Five particles on a line with contact forces, of masses 1, 1, 2, 2 and 1

In the 1D continuum (ħ = 1), five particles with masses 1, 1, 2, 2 and 1 have
H = p₁²/2 + p₂²/2 + p₃²/4 + p₄²/4 + p₅²/2 − 2δ(x₁₂) − 2δ(x₁₃) − 2δ(x₁₄) − 2δ(x₁₅) − 2δ(x₂₃) − 2δ(x₂₄) − 2δ(x₂₅) − 3δ(x₃₅) − 3δ(x₄₅).
E is the bottom of the spectrum at zero total momentum, with no exchange symmetry imposed. Here xᵢⱼ = xᵢ − xⱼ.

Final and intermediate bounds are rounded outwards (lower ones down, upper ones up). Percentage gaps come from the printed bounds.

1. Pairs. If the momentum k is conjugate to a separation x, the lowest level of ak² − gδ(x) is −g²/(4a). A sum of such terms is at least the sum of their minima, and repulsions can be dropped. If each particle splits its kinetic energy equally among its attractive pairs, they get a = 1/4, 5/24, 5/24, 1/4, 5/24, 5/24, 1/4, 5/24, 5/24, and E ≥ −(3·4/(1/4) + 4·4/(5/24) + 2·9/(5/24))/4 = −52.8.

2. Local energy. The kinks of ψ = exp(−(1/3)(3|x₁₂| + 4|x₁₃| + 4|x₁₄| + 3|x₁₅| + 4|x₂₃| + 4|x₂₄| + 3|x₂₅| + 6|x₃₅| + 6|x₄₅|)) cancel every δ. With the particles in a given order, ψ decays along each gap at a rate that sums the coefficients across it. Let Q = Σ (change of rate at a particle)²/(its mass). With rates in units of 1/3, Hψ/ψ = −(1/18)Q. Up to symmetry, with relative multiplicities marked ×, the orders are
12345 (×2): rates 14, 22, 20, 18; Q = 14² + 8² + 2²/2 + 2²/2 + 18² = 588
12354 (×2): rates 14, 22, 20, 14; Q = 14² + 8² + 2²/2 + 6² + 14²/2 = 396
12534 (×2): rates 14, 22, 28, 14; Q = 14² + 8² + 6² + 14²/2 + 14²/2 = 492
13245 (×2): rates 14, 20, 20, 18; Q = 14² + 6²/2 + 2²/2 + 18² = 540
13254 (×2): rates 14, 20, 20, 14; Q = 14² + 6²/2 + 6² + 14²/2 = 348
13425 (×2): rates 14, 20, 26, 18; Q = 14² + 6²/2 + 6²/2 + 8² + 18² = 620
13452 (×2): rates 14, 20, 26, 14; Q = 14² + 6²/2 + 6²/2 + 12² + 14² = 572
13524 (×2): rates 14, 20, 20, 14; Q = 14² + 6²/2 + 6² + 14²/2 = 348
13542: rates 14, 20, 20, 14; Q = 14² + 6²/2 + 6²/2 + 14² = 428
15234 (×2): rates 14, 26, 28, 14; Q = 14² + 12² + 2² + 14²/2 + 14²/2 = 540
15324 (×2): rates 14, 26, 20, 14; Q = 14² + 12² + 6²/2 + 6² + 14²/2 = 492
31245 (×2): rates 14, 20, 20, 18; Q = 14²/2 + 6² + 2²/2 + 18² = 460
31254 (×2): rates 14, 20, 20, 14; Q = 14²/2 + 6² + 6² + 14²/2 = 268
31425 (×2): rates 14, 20, 26, 18; Q = 14²/2 + 6² + 6²/2 + 8² + 18² = 540
31524: rates 14, 20, 20, 14; Q = 14²/2 + 6² + 6² + 14²/2 = 268
34125 (×2): rates 14, 28, 26, 18; Q = 14²/2 + 14²/2 + 2² + 8² + 18² = 588
By Barta's inequality the worst order, 13425, gives E ≥ −(1/18)·620 = −310/9 ≥ −34.45.

3. The same ψ as a trial state. An order's weight is its relative multiplicity (1 unless marked) over the product of its rates:
Σ weights = 2/110880 + 2/86240 + 2/120736 + 2/100800 + 2/78400 + 2/131040 + 2/101920 + 2/78400 + 1/78400 + 2/142688 + 2/101920 + 2/100800 + 2/78400 + 2/131040 + 1/78400 + 2/183456 ≤ 0.00029421,
Σ weights·Q = 1176/110880 + 792/86240 + 984/120736 + 1080/100800 + 696/78400 + 1240/131040 + 1144/101920 + 696/78400 + 428/78400 + 1080/142688 + 984/101920 + 920/100800 + 536/78400 + 1080/131040 + 268/78400 + 1176/183456 ≥ 0.13381,
so E ≤ −(1/18)·0.13381/0.00029421 ≤ −25.26.

Result: −34.45 ≤ E ≤ −25.26. Relative to the trial state's total binding, 25.26, the gaps are 109% (equal shares) and 36.4% (local energy). Orders equivalent to 13425 hold 5.2% of ψ², and those equivalent to 13254, with the joint largest weight, hold 8.7%.

The same argument bounds each pair of fragments. Their largest Q add up to one of these values, each shown for one split:
2345 and 1: 11² + 2²/2 + 2²/2 + 15² = 350
1245 and 3: 10² + 6²/2 + 4² + 12² = 278
1234 and 5: 11² + 11² = 242
345 and 12: 6²/2 + 6²/2 + 12² + 3² + 3² = 198
245 and 13: 7² + 2²/2 + 9² + 4² + 4²/2 = 156
234 and 15: 8² + 4²/2 + 4²/2 + 3² + 3² = 98
125 and 34: 6² + 6² = 72
124 and 35: 7² + 7² + 6²/2 + 6² = 152
So the break-up threshold is at least −(1/18)·350 ≥ −19.45, and the cluster is bound by at least 5.81.

Second case. Five particles with masses 2, 2, 1, 1 and 1 have
H = p₁²/4 + p₂²/4 + p₃²/2 + p₄²/2 + p₅²/2 + δ(x₁₂) − 2δ(x₁₃) − 2δ(x₁₄) − 3δ(x₁₅) − 2δ(x₂₃) − 2δ(x₂₄) − 3δ(x₂₅) − 2δ(x₃₄) − 3δ(x₃₅) − 3δ(x₄₅).

1. Pairs. If each particle splits its kinetic energy equally among its attractive pairs, they get a = 5/24, 5/24, 5/24, 5/24, 5/24, 5/24, 1/4, 1/4, 1/4, and E ≥ −(4·4/(5/24) + 2·9/(5/24) + 4/(1/4) + 2·9/(1/4))/4 = −62.8.

2. Local energy. The kinks of ψ = exp(−(1/6)(−6|x₁₂| + 8|x₁₃| + 8|x₁₄| + 12|x₁₅| + 8|x₂₃| + 8|x₂₄| + 12|x₂₅| + 6|x₃₄| + 9|x₃₅| + 9|x₄₅|)) cancel every δ. With rates in units of 1/6, Hψ/ψ = −(1/72)Q. Up to symmetry, with relative multiplicities marked ×, the orders are
12345 (×2): rates 22, 56, 55, 42; Q = 22²/2 + 34²/2 + 1² + 13² + 42² = 2754
12354 (×2): rates 22, 56, 55, 31; Q = 22²/2 + 34²/2 + 1² + 24² + 31² = 2358
12534 (×2): rates 22, 56, 50, 31; Q = 22²/2 + 34²/2 + 6² + 19² + 31² = 2178
13245 (×2): rates 22, 37, 55, 42; Q = 22²/2 + 15² + 18²/2 + 13² + 42² = 2562
13254 (×2): rates 22, 37, 55, 31; Q = 22²/2 + 15² + 18²/2 + 24² + 31² = 2166
13425 (×2): rates 22, 37, 40, 42; Q = 22²/2 + 15² + 3² + 2²/2 + 42² = 2242
13452 (×2): rates 22, 37, 40, 22; Q = 22²/2 + 15² + 3² + 18² + 22²/2 = 1042
13524 (×2): rates 22, 37, 37, 31; Q = 22²/2 + 15² + 6²/2 + 31² = 1446
13542: rates 22, 37, 37, 22; Q = 22²/2 + 15² + 15² + 22²/2 = 934
15234 (×2): rates 22, 40, 50, 31; Q = 22²/2 + 18² + 10²/2 + 19² + 31² = 1938
15324 (×2): rates 22, 40, 37, 31; Q = 22²/2 + 18² + 3² + 6²/2 + 31² = 1554
31245 (×2): rates 31, 37, 55, 42; Q = 31² + 6²/2 + 18²/2 + 13² + 42² = 3074
31254 (×2): rates 31, 37, 55, 31; Q = 31² + 6²/2 + 18²/2 + 24² + 31² = 2678
31425 (×2): rates 31, 37, 40, 42; Q = 31² + 6²/2 + 3² + 2²/2 + 42² = 2754
31524: rates 31, 37, 37, 31; Q = 31² + 6²/2 + 6²/2 + 31² = 1958
34125 (×2): rates 31, 50, 40, 42; Q = 31² + 19² + 10²/2 + 2²/2 + 42² = 3138
By Barta's inequality the worst order, 34125, gives E ≥ −(1/72)·3138 = −523/12 ≥ −43.59.

3. The same ψ as a trial state.
Σ weights = 2/2845920 + 2/2100560 + 2/1909600 + 2/1880340 + 2/1387870 + 2/1367520 + 2/716320 + 2/933658 + 1/662596 + 2/1364000 + 2/1009360 + 2/2649570 + 2/1955635 + 2/1926960 + 1/1315609 + 2/2604000 ≤ 0.000020905,
Σ weights·Q = 5508/2845920 + 4716/2100560 + 4356/1909600 + 5124/1880340 + 4332/1387870 + 4484/1367520 + 2084/716320 + 2892/933658 + 934/662596 + 3876/1364000 + 3108/1009360 + 6148/2649570 + 5356/1955635 + 5508/1926960 + 1958/1315609 + 6276/2604000 ≥ 0.040740,
so E ≤ −(1/72)·0.040740/0.000020905 ≤ −27.06.

Result: −43.59 ≤ E ≤ −27.06. Relative to the trial state's total binding, 27.06, the gaps are 132% (equal shares) and 61.1% (local energy). Orders equivalent to 34125 hold 3.7% of ψ², and those equivalent to 13452, with the largest weight, hold 13.4%.

The same argument bounds each pair of fragments. Their largest Q (0 for one without attraction) add up to one of these values, each shown for one split:
2345 and 1: 23² + 11² + 4²/2 + 30² = 1558
1245 and 3: 25² + 2²/2 + 10²/2 + 33² = 1766
1234 and 5: 22² + 6²/2 + 6²/2 + 22² = 1004
345 and 12: 15² + 3² + 18² = 558
245 and 13: 17² + 4²/2 + 21² + 8²/2 + 8² = 834
234 and 15: 14² + 14² + 12²/2 + 12² = 608
125 and 34: 6²/2 + 18²/2 + 24² + 6² + 6² = 828
124 and 35: 2²/2 + 14²/2 + 16² + 9² + 9² = 518
So the break-up threshold is at least −(1/72)·1766 ≥ −24.53, and the cluster is bound by at least 2.53.

Third case. Five particles with masses 1, 1, 2, 2 and 1 have
H = p₁²/2 + p₂²/2 + p₃²/4 + p₄²/4 + p₅²/2 − 4δ(x₁₂) − 6δ(x₁₃) − 6δ(x₁₄) − 4δ(x₁₅) − 6δ(x₂₃) − 6δ(x₂₄) − 4δ(x₂₅) − 6δ(x₃₄) + δ(x₃₅) + δ(x₄₅).

1. Pairs. If each particle splits its kinetic energy equally among its attractive pairs, they get a = 1/4, 5/24, 5/24, 3/8, 5/24, 5/24, 3/8, 1/6, and E ≥ −(16/(1/4) + 4·36/(5/24) + 2·16/(3/8) + 36/(1/6))/4 = −3962/15 ≥ −264.2.

2. Local energy. The kinks of ψ = exp(−(2/3)(3|x₁₂| + 6|x₁₃| + 6|x₁₄| + 3|x₁₅| + 6|x₂₃| + 6|x₂₄| + 3|x₂₅| + 9|x₃₄| − |x₃₅| − |x₄₅|)) cancel every δ. With rates in units of 2/3, Hψ/ψ = −(2/9)Q. Up to symmetry, with relative multiplicities marked ×, the orders are
12345 (×2): rates 18, 30, 26, 4; Q = 18² + 12² + 4²/2 + 22²/2 + 4² = 734
12354 (×2): rates 18, 30, 26, 20; Q = 18² + 12² + 4²/2 + 6² + 20²/2 = 712
12534 (×2): rates 18, 30, 22, 20; Q = 18² + 12² + 8² + 2²/2 + 20²/2 = 734
13245 (×2): rates 18, 26, 26, 4; Q = 18² + 8²/2 + 22²/2 + 4² = 614
13254 (×2): rates 18, 26, 26, 20; Q = 18² + 8²/2 + 6² + 20²/2 = 592
13425 (×2): rates 18, 26, 16, 4; Q = 18² + 8²/2 + 10²/2 + 12² + 4² = 566
13452 (×2): rates 18, 26, 16, 18; Q = 18² + 8²/2 + 10²/2 + 2² + 18² = 734
13524 (×2): rates 18, 26, 26, 20; Q = 18² + 8²/2 + 6² + 20²/2 = 592
13542: rates 18, 26, 26, 18; Q = 18² + 8²/2 + 8²/2 + 18² = 712
15234 (×2): rates 18, 16, 22, 20; Q = 18² + 2² + 6² + 2²/2 + 20²/2 = 566
15324 (×2): rates 18, 16, 26, 20; Q = 18² + 2² + 10²/2 + 6² + 20²/2 = 614
31245 (×2): rates 20, 26, 26, 4; Q = 20²/2 + 6² + 22²/2 + 4² = 494
31254 (×2): rates 20, 26, 26, 20; Q = 20²/2 + 6² + 6² + 20²/2 = 472
31425 (×2): rates 20, 26, 16, 4; Q = 20²/2 + 6² + 10²/2 + 12² + 4² = 446
31524: rates 20, 26, 26, 20; Q = 20²/2 + 6² + 6² + 20²/2 = 472
34125 (×2): rates 20, 22, 16, 4; Q = 20²/2 + 2²/2 + 6² + 12² + 4² = 398
By Barta's inequality a worst order, 12345, gives E ≥ −(2/9)·734 = −1468/9 ≥ −163.2.

3. The same ψ as a trial state.
Σ weights = 2/56160 + 2/280800 + 2/237600 + 2/48672 + 2/243360 + 2/29952 + 2/134784 + 2/243360 + 1/219024 + 2/126720 + 2/149760 + 2/54080 + 2/270400 + 2/33280 + 1/270400 + 2/28160 ≤ 0.00040320,
Σ weights·Q = 1468/56160 + 1424/280800 + 1468/237600 + 1228/48672 + 1184/243360 + 1132/29952 + 1468/134784 + 1184/243360 + 712/219024 + 1132/126720 + 1228/149760 + 988/54080 + 944/270400 + 892/33280 + 472/270400 + 796/28160 ≥ 0.21999,
so E ≤ −(2/9)·0.21999/0.00040320 ≤ −121.2.

Result: −163.2 ≤ E ≤ −121.2. Relative to the trial state's total binding, 121.2, the gaps are 118% (equal shares) and 34.7% (local energy). Orders equivalent to 12345 hold 8.8% of ψ², and those equivalent to 34125, with the largest weight, hold 17.6%.

The same argument bounds each pair of fragments. Their largest Q (0 for one without attraction) add up to one of these values, each shown for one split:
2345 and 1: 15² + 2²/2 + 16²/2 + 1² = 356
1245 and 3: 12² + 6² + 13²/2 + 5² = 579/2
1234 and 5: 15² + 9² + 3²/2 + 21²/2 = 531
345 and 12: 8²/2 + 10²/2 + 2² + 3² + 3² = 104
245 and 13: 9² + 7²/2 + 2² + 6² + 6²/2 = 327/2
234 and 15: 12² + 3²/2 + 15²/2 + 3² + 3² = 279
125 and 34: 6² + 6² + 9²/2 + 9²/2 = 153
124 and 35: 9² + 3² + 12²/2 = 162
So the break-up threshold is at least −(2/9)·531 = −118, and the cluster is bound by at least 3.2.